A lower bound on the ⁵S° energy of Sr³²⁺ from three moments of the distance between electrons

In Sr³²⁺, N = 6 electrons move around a fixed nucleus of charge Z = 38. In atomic units their nonrelativistic Hamiltonian is H = Σ h_i + Σ 1/r_ij, with h = −½∇² − Z/r and the second sum over the 15 pairs. We bound E, the lowest energy with total spin S = 2, orbital angular momentum L = 0 and odd parity, in the continuum and not just in a basis set. H conserves those and the z components of S and L, so we fix them all. States and levels of H always mean those of this sector. Working is shown rounded, but the final bounds have been verified in interval arithmetic from the exact integrals. Bounds on E are rounded outwards, and the windows between them come from the printed numbers. Some other working uses unrounded values, so its last digits may not match, and a number printed as zero may only be small.

Shells and pairs
The levels of h are −Z²/2n², which is −722 for the K shell (1s) and −180.5 for the L shell (2s and 2p). Call everything orthogonal to them external, or X. There h ≥ −Z²/18 = −80.2. The lowest occupation of the shells is K²L⁴, with a one-electron energy of −(3/2)Z² = −2166. Its only ⁵S° term comes from the configuration 1s² 2s 2p³.

The mean of any function of r₁₂ in a pair state is a combination of the direct and exchange radial integrals F^k and G^k of its k-th Legendre component. For Z = 1 these are:
integral | r₁₂ | 1/r₁₂ | 1/r₁₂²
F⁰(1s,1s) | 35/16 | 5/8 | 2/3
F⁰(1s,2s) | 1007/162 | 17/81 | 0.09007
G⁰(1s,2s) | −896/19683 | 16/729 | 512/10935
F⁰(1s,2p) | 2549/486 | 59/243 | 0.08833
G¹(1s,2p) | −896/2187 | 112/2187 | 256/3645
F⁰(2s,2s) | 2167/256 | 77/512 | 4/105
F⁰(2s,2p) | 2001/256 | 83/512 | 17/420
G¹(2s,2p) | −837/256 | 45/512 | 3/56
F⁰(2p,2p) | 1815/256 | 93/512 | 11/210
F²(2p,2p) | −165/256 | 45/512 | 2/21

They scale as 1/Z, Z and Z². Here are the pair states at Z = 38, with the mean number of pairs that the ⁵S° term has in each.
pair | number | integrals | ⟨r₁₂⟩ | ⟨1/r₁₂⟩ | ⟨1/r₁₂²⟩
1s² ¹S | 1 | F⁰ | 0.05757 | 23.75 | 962.7
1s2s ¹S | 1/2 | F⁰ + G⁰ | 0.1624 | 8.809 | 197.7
1s2s ³S | 3/2 | F⁰ − G⁰ | 0.1648 | 7.141 | 62.45
1s2p ¹P° | 3/2 | F⁰ + (1/3)G¹ | 0.1344 | 9.875 | 161.4
1s2p ³P° | 9/2 | F⁰ − (1/3)G¹ | 0.1416 | 8.578 | 93.74
2s² ¹S | 0 | F⁰ | 0.2228 | 5.715 | 55.01
2s2p ¹P° | 0 | F⁰ + (1/3)G¹ | 0.1770 | 7.273 | 84.23
2s2p ³P° | 3 | F⁰ − (1/3)G¹ | 0.2344 | 5.047 | 32.66
2p² ¹S | 0 | F⁰ + (2/5)F² | 0.1798 | 8.238 | 130.6
2p² ³P | 3 | F⁰ − (1/5)F² | 0.1900 | 6.234 | 48.13
2p² ¹D | 0 | F⁰ + (1/25)F² | 0.1859 | 7.036 | 81.14
The pairs 2s² ¹S and 2p² ¹S have the same symmetry. The element between them, −G¹(2s,2p)/√3, is 0.04968 for r₁₂ and −1.928 for 1/r₁₂.

The upper bound
Summed over the pairs, the repulsion is 23.75 + (1/2)·8.809 + (3/2)·7.141 + (3/2)·9.875 + (9/2)·8.578 + 3·5.047 + 3·6.234 = 126.1, so the hydrogenic state has the energy −2039.9. With Z − q in place of Z in its orbitals, it has −(3/2)(Z² − q²) + 3.319(Z − q). That is least at q = 1.11, and gives E ≤ −2041.7. Hydrogenic orbitals with the separate charges 37.6 for 1s, 36.5 for 2s and 35.4 for 2p, made orthogonal in order of n, give E ≤ −2043.0.

A first lower bound
Bazley's inequality says that 1/r₁₂ ≥ Π(Π r₁₂ Π)⁻¹Π for any projector Π on pair states. For each pair we may choose Π according to where the other electrons are, since that commutes with everything that acts on the pair. Take Π to project on the KK, KL or LL pair states, whichever makes the number of K electrons 2. The resulting Hamiltonian conserves the occupation of the shells. With two K electrons, each pair within the K and L shells keeps a repulsion of 1/⟨r₁₂⟩. The exception is 2s² ¹S with 2p² ¹S, whose 2 × 2 matrix has to be inverted. That gives them 4.784 and 5.927, with −1.322 between them. All other pairs keep nothing.

In K²L⁴ the repulsion kept is 17.37 + (1/2)·6.158 + (3/2)·6.069 + (3/2)·7.439 + (9/2)·7.061 + 3·4.267 + 3·5.264 = 101.1, which gives an energy of −2064.9. In K²L³X, the K and L electrons must have spin 3/2. Of such terms, 1s² 2s 2p² ⁴P keeps the least repulsion, 17.37 + (1/2)·6.158 + (3/2)·6.069 + 7.439 + 3·7.061 + 2·4.267 + 5.264 = 72.0. In the same way, each other occupation that occurs in the sector has a floor under its energy.
occupation | one-electron energy ≥ | lowest term | repulsion kept | floor
K²L³X | −2065.7 | 1s² 2s 2p² ⁴P | 72.0 | −1993.7
K²L²X² | −1965.4 | 1s² 2s 2p ³P° | 48.1 | −1917.3
KL⁵ | −1624.5 | – | 0 | −1624.5
KL⁴X | −1524.2 | – | 0 | −1524.2
KL³X² | −1423.9 | – | 0 | −1423.9
L⁵X | −982.7 | – | 0 | −982.7
L⁴X² | −882.4 | – | 0 | −882.4
Of the remaining occupations that symmetry doesn't rule out, K²LX³ has the lowest floor, −1835.6.
Every floor is higher, so E ≥ −2065.0.

Spending the spare energy
The other occupations have energy to spare, and we can trade it for more repulsion in the lowest one. Write V = 1/r₁₂, W = Π(Π r₁₂ Π)⁻¹Π and Q = 1 − Π. Bazley's inequality loses Δ = ΠVΠ − W. For any operator Y, expanding (1 − r₁₂Y)†V(1 − r₁₂Y) ≥ 0 gives V ≥ Y + Y† − Y†r₁₂Y. With Y = (1 − τ)W + τVΠ, that is V ≥ ΠVΠ − (1 − τ)²Δ + τ(QVΠ + ΠVQ). The last term takes the pair out of Π, and we remove it by completing a square with any κ > 0:
V ≥ ΠVΠ − (1 − τ)²Δ − τ²σ²/κ − κQ, where σ² = ΠV²Π − (ΠVΠ)².
The best τ is Δκ/(Δκ + σ²), which recovers τΔ. In return, a pair that is outside Π now attracts with strength κ. We use this only where the other electrons' shells are those of K²L⁴ less a pair in Π, with its own κ and τ for KK, KL and LL pairs, and keep Bazley's inequality elsewhere.

For example, 1s2p ³P° has Δ = 8.578 − 1/0.1416 = 1.52 and σ² = 93.74 − 8.578² = 20.2. For small κ a class of pairs recovers about κΔ²/σ². Summed over the pairs:
pairs | Δ | σ² | Δ²/σ²
KK | 6.38 | 399 | 0.10
KL | 13.4 | 264 | 0.68
LL | 5.25 | 49.4 | 0.56

Each other occupation pays for every pair whose removal leaves the same shells as removing a pair from K²L⁴. Its spare energy, the height of its floor above −2064.9, has to cover both that payment and the gain in the bound.
occupation | spare energy | payment
K²L³X | 71.2 | 2κ_KL + 3κ_LL
K²L²X² | 147.6 | κ_LL
KL⁵ | 440.4 | 5κ_KK + 10κ_KL
KL⁴X | 540.7 | κ_KK + 4κ_KL
KL³X² | 641.0 | κ_KL
L⁵X | 1082 | 5κ_KK
L⁴X² | 1182 | κ_KK

The occupation with the least to spare for each payment is K²L³X. A unit of its spare energy buys at first 0.68/2 = 0.34 from KL pairs or 0.56/3 = 0.19 from LL pairs. It pays nothing for KK pairs, so only the other occupations limit κ_KK. We optimize the prices in several forms, to two digits, and note which occupation has the least left over.
form | κ_KK | κ_KL | κ_LL | least left over | gain
all equal | 12 | 12 | 12 | K²L³X | 9.1
only KK pairs | 87 | 0 | 0 | KL⁵ | 3.7
only KK and KL pairs | 25 | 30 | 0 | K²L³X | 9.9
only KK and LL pairs | 86 | 0 | 21 | K²L³X | 7.3
all free | 49 | 18 | 7.5 | K²L³X | 11.5

The proof
KK pairs: σ²/κ is 399/49 = 8.13, so take τ = 0.44 ≈ 6.38/(6.38 + 8.13). The loss is 0.56²·6.38 + 0.44²·8.13 = 3.58.
KL pairs: σ²/κ is 264/18 = 14.7, so take τ = 0.48 ≈ 13.4/(13.4 + 14.7). The loss is 0.52²·13.4 + 0.48²·14.7 = 7.00.
LL pairs: σ²/κ is 49.4/7.5 = 6.58, so take τ = 0.44 ≈ 5.25/(5.25 + 6.58). The loss is 0.56²·5.25 + 0.44²·6.58 = 2.92.
So K²L⁴ keeps a repulsion of 126.1 − 13.5 = 112.6, for an energy of −2053.4. After paying, the lowest other floors are −1993.7 − 2·18 − 3·7.5 = −2052.2 for K²L³X, −1624.5 − 5·49 − 10·18 = −2049.5 for KL⁵ and −1917.3 − 7.5 = −1924.8 for K²L²X².

Result
−2053.4 ≤ E ≤ −2043.0. The window of 10.4 is 8.2% of the hydrogenic state's repulsion, where Bazley's inequality alone left 22.0.